The best order of 6 unequal line charges in a linear harmonic trap

6 classical particles move on the x axis: 5 of kind A (charge q = 1, trap energy x²) and 1 of kind B (charge q = 4, trap energy 0.5x²). A pair at distance r adds −qq′ ln r. Find the order in the ground state, and enclose its energy E₀.

Bounds, including the cost of other orders, are rounded outwards (lower ones down, upper ones up), and the closest rival's energy down and its slack up. Percentages come from the printed bounds.

Clusters first. Write each trap energy as kx²/2. The k total 11, so Lagrange's identity bounds the trap energy below by Σ_pairs kk′r²/22, and each pair can be minimized alone.
pair | number | energy | best r | minimum
AA | 10 | (2/11)r² − ln r | 1.658 | −0.0058
AB | 5 | (1/11)r² − 4 ln r | 4.69 | −4.1821
So E₀ ≥ −20.97. The sum of a triple's three such pair energies has the minimum (certified as below) AAA 0.329 (×10), AAB −8.167 (×10). Each pair lies in 4 triples, and dividing the total by 4 gives E₀ ≥ −19.60. The 15 clusters of 4, divided by 6, give −18.74. The 6 clusters of 5, divided by 4, give −18.13.

In a fixed order each pair energy is convex in x′ − x, so it lies above its tangent at trial positions, a constant force qq′/r. The particles then decouple. With G the net force on one from the others, minimizing kx²/2 − Gx gives E ≥ E_trial − Σ (kx − G)²/(2k) for that whole order. Take AAAAAB at −1.8, −1.1, −0.4, 0.2, 0.9, 4.4. For each later particle, a row gives the distance, the pair energy and the force on that particle.
A₁ | 0.7, 0.3567, 1.429 | 1.4, −0.3365, 0.714 | 2, −0.6931, 0.5 | 2.7, −0.9933, 0.37 | 6.2, −7.2982, 0.645
A₂ | 0.7, 0.3567, 1.429 | 1.3, −0.2624, 0.769 | 2, −0.6931, 0.5 | 5.5, −6.819, 0.727
A₃ | 0.6, 0.5108, 1.667 | 1.3, −0.2624, 0.769 | 4.8, −6.2745, 0.833
A₄ | 0.7, 0.3567, 1.429 | 4.2, −5.7403, 0.952
A₅ | 3.5, −5.0111, 1.143
particle | G | kx | slack
A₁ | −3.658 | −3.6 | 0.00084
A₂ | −1.996 | −2.2 | 0.010
A₃ | −1.126 | −0.8 | 0.027
A₄ | 0.555 | 0.4 | 0.0060
A₅ | 1.925 | 1.8 | 0.0039
B₆ | 4.3 | 4.4 | 0.0050
The rows' pair energies sum to −8.9644 − 7.4178 − 6.0261 − 5.3836 − 5.0111, and the trap adds 15.1400. The minimum for AAAAAB is therefore in [−17.716, −17.662].

trial for AAAAAB | lower | upper | gap/(Σ_pairs qq′)
equal spacing 1.2 from −2.6, matched to the equilibrium | −33 | −9 | 80%
equilibrium rounded to 0.1 | −17.716 | −17.662 | 0.18%
equilibrium rounded to 0.01 | −17.67554 | −17.67481 | 0.0024%
equilibrium rounded to 0.001 | −17.6750020 | −17.6749929 | 3.0×10⁻⁵%
Here Σ_pairs qq′ = 30. Measured from the final upper bound, the cluster bounds leave 11%, 6.4%, 3.6% and 1.5%.

The closest rival, AAAABA, taken at −1.9, −1.2, −0.6, 0.1, 1.9, 2.8, has the unbalanced forces −0.163, −0.148, 0.313, −0.095, −0.179, −0.028, so it can't go below its energy less its slack, −5.541 − 0.056 = −5.597. Certifying all 3 orders (up to reflection) at their equilibria, in interval arithmetic, took under 0.01 s.
rank | order | spacings | E, at least
1 | AAAAAB | 0.73, 0.65, 0.65, 0.71, 3.43 | −17.6749951
2 | AAAABA | 0.72, 0.65, 0.66, 1.78, 0.91 | −5.56
3 | AAABAA | 0.70, 0.64, 1.31, 1.07, 0.67 | −1.45
The first equilibrium's energy is at most −17.6749950. So −17.6749951 ≤ E₀ ≤ −17.6749950, and the ground state is AAAAAB. Any inequivalent order costs at least 12 more, about 40% of Σ_pairs qq′.